Bounds on the charge gap of the heptatrienyl radical in the Pariser–Parr–Pople model

The molecule is C₇H₉, with the SMILES [CH2]C=CC=CC=C. Its seven carbons, numbered in that order, have one π orbital each, and the six bonds are 1–2–…–7. The Hamiltonian is H = −t Σ hᵢⱼ + U Σ nᵢ↑nᵢ↓ + Σ Vᵢⱼ(nᵢ − 1)(nⱼ − 1), where hᵢⱼ = Σσ (c†ᵢσ cⱼσ + h.c.) hops along a bond. Here t = 2.4 eV and U = 11.26 eV. The geometry is idealized as flat, with bonds of 1.4 Å and 120° angles; 1–2–3–4, 2–3–4–5, 3–4–5–6 and 4–5–6–7 are trans. The last sum has each pair of atoms once. At r Å apart, Vᵢⱼ is Ohno's form U/√(1 + (Ur/14.4)²) rounded to 0.01 eV, which at the shortest distances gives 7.59 eV at 1.40 Å, 5.25 eV at 2.425 Å and 3.67 eV at 3.704 Å.

E(N) is the lowest energy of this finite lattice model with N π electrons and any spin. We bound Δ = E(8) + E(6) − 2E(7), the model's ionization energy less its electron affinity.

Bounds are rounded outwards (lower ones down, upper ones up). Differences and percentages come from the printed numbers.

The Hückel levels are ±4.4346, ±3.3941, ±1.8369 and 0 eV, so seven free electrons leave an open shell, with one in the orbital at 0 eV. Atom by atom, the frontier orbital is (0.50, 0, −0.50, 0, 0.50, 0, −0.50) at 0 eV. The interaction alone is least for occupations such as 1111110, 1111111 and 2111111, with 6, 7 and 8 electrons. The graph is bipartite, so particle–hole symmetry gives E(8) = E(6) + 11.26 eV.

energy | N = 6 | N = 7 | N = 8 | second difference
free electrons | −19.3312 | −19.3312 | −19.3312 | 0.0000
least interaction energy | 0 | 0 | 11.26 | 11.26
best determinant found (upper bounds) | −14.936 | −12.618 | −3.676 | 6.624
Lanczos vector (upper bounds) | −15.828 | −13.494 | −4.568 | 6.592

The Lanczos vectors have spins 0, 1/2 and 0. To prove Δ > 0, lower bounds on E(6) and E(8) must add up to more than 2×(−13.494) = −26.988 eV. For each N we minimize ⟨H⟩ over moments for which ⟨A†B⟩ is a positive semidefinite matrix and ⟨A†(Σnᵢ − N)⟩ = 0, averaging over the symmetry (1↔7, 2↔6, 3↔5), and verify the dual solution in interval arithmetic. For N = 7 every multiplet has a member with total Sᶻ = ½, so that is fixed too. Rung 0 draws A and B from 1, cᵢσ, nᵢ, nᵢ↑nᵢ↓, cᵢ↑cᵢ↓ and the spins Sᵢ, and each later rung adds a family, all together with adjoints, spin-rotated images and i ↔ j.

rung | added | most moments | seconds | E(6) ≥ | E(7) ≥ | E(8) ≥ | Δ ≥ | Δ ≤
0 | – | 101 | 0.2 | −20.640 | −19.332 | −9.380 | −3.032 | 18.268
1 | nᵢ↓cᵢ↑ on the 7 atoms | 134 | 0.2 | −18.158 | −15.431 | −6.898 | 1.932 | 10.466
2 | c†c and cc on all 21 pairs (the D, Q and G conditions) | 575 | 2.8 | −16.030 | −13.583 | −4.770 | 6.188 | 6.770
3 | Sᶻᵢcⱼ↑ + S⁻ᵢcⱼ↓ on the 6 bonds | 635 | 3.6 | −16.028 | −13.579 | −4.768 | 6.192 | 6.762
4 | nᵢcⱼ↑ on the 6 bonds | 740 | 4.3 | −16.005 | −13.576 | −4.745 | 6.238 | 6.756
5 | c†ⱼ↓cᵢ↑cᵢ↓ on the 6 bonds | 885 | 5.5 | −15.972 | −13.560 | −4.712 | 6.304 | 6.724
6 | Sᶻᵢcₖ↑ + S⁻ᵢcₖ↓ on the 5 pairs i, k two bonds apart | 1035 | 7.7 | −15.955 | −13.552 | −4.695 | 6.338 | 6.708
7 | the spin-½ parts of c†cc, one factor per atom, on the 5 connected triples | 1576 | 22 | −15.892 | −13.527 | −4.632 | 6.464 | 6.658

Rung 1 is the first to prove Δ > 0. By the last, seven electrons are favoured over both 6 and 8 for every chemical potential between −13.494 + 15.892 = 2.398 and −4.632 + 13.494 = 8.862 eV. The last brackets on the three energies are 0.064, 0.033 and 0.064 eV wide, which makes that on Δ 0.194 eV wide, or 2.9% of the trial states' |Δ|.

Rung 7 gives these bounds when it is told less about the sector.

rung 7 with | E(6) ≥ | E(7) ≥ | E(8) ≥ | Δ ≥ | Δ ≤
no condition on Sᶻ | −15.892 | −13.551 | −4.632 | 6.464 | 6.706
only ⟨Σnᵢ⟩ = N | −15.893 | −13.552 | −4.633 | 6.462 | 6.708

These are some of the last rung's uncertified moments, with the symmetry-averaged trial states' in brackets.

moment | N = 6 | N = 7 | N = 8
⟨n₁⟩ | 0.735 (0.735) | 1.000 (1.000) | 1.265 (1.265)
⟨n₂⟩ | 1.014 (1.021) | 1.000 (1.000) | 0.986 (0.979)
⟨n₃⟩ | 0.747 (0.737) | 1.000 (1.000) | 1.253 (1.262)
⟨n₄⟩ | 1.009 (1.014) | 1.000 (1.000) | 0.991 (0.986)
Σ⟨nᵢ↑nᵢ↓⟩ | 0.968 (0.996) | 1.150 (1.161) | 1.968 (1.996)

For the plain Hubbard model on the same graph, in units of t, rung 7 gives:

model | E(6) | E(7) | E(8) | Δ ≥ | trial Δ | Δ ≤
Hubbard, U = 1t | [−6.880, −6.879] | [−6.514, −6.512] | [−5.880, −5.879] | 0.264 | 0.266 | 0.270
Hubbard, U = 2t | [−5.962, −5.956] | [−5.276, −5.267] | [−3.962, −3.956] | 0.610 | 0.622 | 0.640
Hubbard, U = 4t | [−4.732, −4.705] | [−3.612, −3.583] | [−0.732, −0.705] | 1.702 | 1.756 | 1.814